Building the Kantorovich potential of four electrons on 9 sites of a honeycomb lattice

A finite lattice model has four electrons, at most two per site. Along two unit vectors at 60°, the sites are A (1,0), B (2,0), C (4,0), D (2,1), E (3,1), F (0,2), G (1,2), H (1,3), J (2,3):

  A B   C
     D E
  F G
     H J

The softened Coulomb pair energy 120/(r + 2) is rounded to w = 40, 32, 30, 26, 24, 22, 21 at squared distances r² = 1, 3, 4, 7, 9, 12, 13. A pair on one site has w = 60. The mean occupations are ρ = A 0.15, B 0.55, C 0.6, D 0.65, E 0.25, F 0.8, G 0.5, H 0.2, J 0.3. A plan is a mixture of configurations (lists of occupied sites) with these means, and V is the least mean repulsion of any plan. No quantum state with these occupations has less.

The pair energies are
   A  B  C  D  E  F  G  H  J
A 60 40 24 32 26 32 30 24 21
B    60 30 40 32 30 32 26 24
C       60 32 40 22 26 24 26
D          60 40 32 40 32 30
E             60 26 32 30 32
F                60 40 32 26
G                   60 40 32
H                      60 40
J                         60

Given any potential u on the sites, call a configuration's repulsion minus its sum of u its net energy. If c is the lowest of the 414 net energies, averaging gives V ≥ c + Σ u_i ρ_i. Start from the potential of ρ less the one unit of charge nearest the site (its own first), rounded: u = A 84, B 92, C 79, D 103, E 94, F 88, G 101, H 86, J 80. The lowest is AEGJ, with c = 173 − 84 − 94 − 101 − 80 = −186, so V ≥ −186 + 363.15 = 177.15.

If every lowest configuration has at most k electrons in a set S, but ρ(S) > k, raising u on S by δ gains δ(ρ(S) − k), until a fuller configuration ties. Each step scans many sets for an S with a large gain. It lists the configurations that are lowest, then one that ties with them soonest and its present net energy.
1. S = DF has ρ = 1.45 but gets none from AEGJ. ACDH has 1 there, at 168 − 84 − 79 − 103 − 86 = −184, so δ = 2. Now u = (84, 92, 79, 105, 94, 90, 101, 86, 80), c = −186, V ≥ 180.05.
2. S = BDG has ρ = 1.7 but gets 1 from ACDH, ADFJ, AEGJ, BEFH, BEFJ, CDFH, CDFJ. ACDG has 2 there, at 184 − 84 − 79 − 105 − 101 = −185, so δ = 1. Now u = (84, 93, 79, 106, 94, 90, 102, 86, 80), c = −187, V ≥ 180.75.
3. S = BC has ρ = 1.15 but gets at most 1 from ACDG, ACDH, ADFJ, ADGJ, AEGJ, BDFJ, BEFG, BEFH, BEFJ, CDFH, CDFJ. BCFG has 2 there, at 180 − 93 − 79 − 90 − 102 = −184, so δ = 3. Now u = (84, 96, 82, 106, 94, 90, 102, 86, 80), c = −190, V ≥ 181.2.
4. S = BCDE has ρ = 2.05 but gets 2 from ACDG, ACDH, BCFG, BCFH, BCFJ, BCGJ, BDFJ, BEFG, BEFH, BEFJ, CDFH, CDFJ. BCDF has 3 there, at 186 − 96 − 82 − 106 − 90 = −188, so δ = 2. Now u = (84, 98, 84, 108, 96, 90, 102, 86, 80), c = −194, V ≥ 181.3.

The lowest configurations can now be mixed into ρ, and such a plan attains the bound:
probability | configuration | repulsion | sum of u
0.25 | BEFG | 32 + 30 + 32 + 26 + 32 + 40 = 192 | 386
0.2 | CDFH | 32 + 22 + 24 + 32 + 32 + 32 = 174 | 368
0.15 | ACDG | 24 + 32 + 30 + 32 + 26 + 40 = 184 | 378
0.15 | BDFJ | 40 + 30 + 24 + 32 + 30 + 26 = 182 | 376
0.1 | CDFJ | 32 + 22 + 26 + 32 + 30 + 26 = 168 | 362
0.05 | BCDF | 30 + 40 + 30 + 32 + 22 + 32 = 186 | 380
0.05 | BCFG | 30 + 30 + 32 + 22 + 26 + 40 = 180 | 374
0.05 | BCGJ | 30 + 32 + 24 + 26 + 26 + 32 = 170 | 364
Hence V = 0.25·192 + 0.2·174 + 0.15·184 + 0.15·182 + 0.1·168 + 0.05·186 + 0.05·180 + 0.05·170 = 181.3, which is 101.34 below the mean field, ½Σ_ij w_ij ρ_i ρ_j = 282.64. Relative to that 101.34, the gap was 4.1% initially, 1.2% after step 1, 0.54% after step 2 and 0.099% after step 3.

A state with this density exceeds V by its mean net energy above c. The next configurations are ACDF (2 above), BCDG (2 above), BCDH (2 above), BCGH (2 above), BDEF (2 above) and BEGJ (2 above), which ties with one other. So any state with this density, quantum or classical, whose repulsion is at most 181.5 has at least 90% of its probability on the 13 lowest ones.